A one-dimensional cluster A₃B₂ with contact forces

The real line holds three bosons A of mass 1 and two bosons B of mass 1. H = Σpᵢ²/2mᵢ + Σgᵢⱼδ(xᵢ − xⱼ) over ten pairs (ħ = 1), where g(AA) = 1, g(AB) = −3 and g(BB) = −4. Is A₃B₂ stable, and where is the bottom E of its spectrum?

Decimal bounds, including those on the margin of stability, are rounded outwards (lower ones down, upper ones up). Percentages come from the printed bounds.

A pair of reduced mass μ has the cusp exp(−κ|x|), with κ = −μg: κ(AA) = −1 × 1/2 = −1/2, κ(AB) = 3 × 1/2 = 3/2 and κ(BB) = 4 × 1/2 = 2. So AB is bound at −½ × 3/2 × 3 = −9/4 and B₂ is bound at −½ × 2 × 4 = −4.

Hall–Post: the internal kinetic energy is the sum of the pairs' relative ones with weights (mᵢ + mⱼ)/5, and each weight divides that pair's energy. Dropping the AA repulsion leaves E ≥ −6 × (9/4)/(2/5) − 4/(2/5) = −175/4 = −43.7500.

Barta: E is at least the least Hψ/ψ of any positive ψ. The product ψ of the ten cusps cancels every δ, and decays in each gap at the rate a = Σκ of the pairs spanning it. With vᵢ = −∂ᵢ ln ψ/mᵢ, the six orderings up to reflection have
ordering | a | v | Hψ/ψ = −Σ½mv² | probability
AAABB | 2, 5, 9, 13/2 | −2, −3, −4, 5/2, 13/2 | −2 − 9/2 − 8 − 25/8 − 169/8 = −155/4 | 0.0827
AABAB | 2, 5, 11/2, 13/2 | −2, −3, −1/2, −1, 13/2 | −2 − 9/2 − 1/8 − 1/2 − 169/8 = −113/4 | 0.1354
AABBA | 2, 5, 11/2, 2 | −2, −3, −1/2, 7/2, 2 | −2 − 9/2 − 1/8 − 49/8 − 2 = −59/4 | 0.4399
ABAAB | 2, 11/2, 11/2, 13/2 | −2, −7/2, 0, −1, 13/2 | −2 − 49/8 − 1/2 − 169/8 = −119/4 | 0.1231
ABABA | 2, 11/2, 11/2, 2 | −2, −7/2, 0, 7/2, 2 | −2 − 49/8 − 49/8 − 2 = −65/4 | 0.2000
BAAAB | 13/2, 11/2, 11/2, 13/2 | −13/2, 1, 0, −1, 13/2 | −169/8 − 1/2 − 1/2 − 169/8 = −173/4 | 0.0189
The least value, in BAAAB, proves E ≥ −173/4 = −43.2500. The probabilities go as 1/Πa, halved for ABABA and BAAAB with no separate mirror image, and averaging with their unrounded values gives E ≤ −404036/19015 ≤ −21.2482.

The v need not be a gradient. Squaring ∂ᵢ + mᵢvᵢ proves E ≥ −max Σ½mv² whenever the separation speeds of two neighbours, before and after their exchange, add up to at least −2g: −2 for AA, 6 for AB and 8 for BB. The optimum rounds to this, with v reversed and negated in mirror images.
ordering | v | Σ½mv²
AAABB | −1.24, −2.24, −3.24, 1.35, 5.35 | 23.7489
AABAB | −2.15, −3.15, −0.87, 0.54, 5.64 | 23.70155
AABBA | −2.66, −3.66, −0.86, 3.14, 4.04 | 23.696
ABAAB | −3.12, −2.89, 0.83, −0.17, 5.35 | 23.7134
ABABA | −3.68, −3.2, 0, 3.2, 3.68 | 23.7824
BAAAB | −4.77, 1, 0, −1, 4.77 | 23.7529
In AABBA, for instance, AA has 2 × (−1) = −2, AB has 2.8 + 3.2 = 6 with ABABA, BB has 2 × 4 = 8 and BA has 0.9 + 5.1 = 6 with AABAB. Hence E ≥ −23.7824.

For an upper bound, let the rate in a gap depend freely on the two groups that it separates: a = 2.9 for A–A₂B₂, 5.8 for B–A₃B, 5.7 for A₂–AB₂, 6.1 for AB–A₂B and 8.1 for B₂–A₃.
ordering | probability, rounded to sum to 1 | v | Σ½mv² | contacts Σga
AAABB | 0.1286 | −2.9, −2.8, −2.4, 2.3, 5.8 | 30.47 | 2.9 + 5.7 − 24.3 − 23.2 = −38.9
AABAB | 0.1708 | −2.9, −2.8, −0.4, 0.3, 5.8 | 25.07 | 2.9 − 17.1 − 18.3 − 17.4 = −49.9
AABBA | 0.3415 | −2.9, −2.8, −0.4, 3.2, 2.9 | 17.53 | 2.9 − 17.1 − 24.4 − 8.7 = −47.3
ABAAB | 0.1596 | −2.9, −3.2, 0, 0.3, 5.8 | 26.19 | −8.7 − 18.3 + 6.1 − 17.4 = −38.3
ABABA | 0.1596 | −2.9, −3.2, 0, 3.2, 2.9 | 18.65 | −8.7 − 18.3 − 18.3 − 8.7 = −54
BAAAB | 0.0399 | −5.8, −0.3, 0, 0.3, 5.8 | 33.73 | −17.4 + 6.1 + 6.1 − 17.4 = −22.6
The unrounded entries give E ≤ −22.6223, and sums of 3, 8 and 24 such functions, with identical particles told apart and then symmetrized, give −22.8059, −22.9744 and −23.0073 (4.0 s).

Against E ≤ −23.0073, relative gaps are 90% for Hall–Post, 88% for Barta and 3.1% for the unrounded v, whose bound is −23.7236 (20 ms). Dropping the AA repulsion lowers that to −27.700. Uncertified, the optimum's multipliers (and the trial state) give probability 0.272 (0.314) to AABBA, 0.195 (0.185) to AABAB and 0.172 (0.164) to ABAAB, the trial state's three likeliest orderings, while ⟨δ⟩ is 1.10 (1.27) for AA, 2.17 (2.13) for AB and 2.92 (2.86) for BB.

The same bound on the fragments gives thresholds of at least −17.8621 for A + A₂B₂, at least −11.2123 for A₂ + AB₂, at least −6.4622 for AB + A₂B, at least −5.8570 for B + A₃B and −4 for B₂ + A₃. So A₃B₂ is stable, by at least 5.1452, or about 22% of |E|.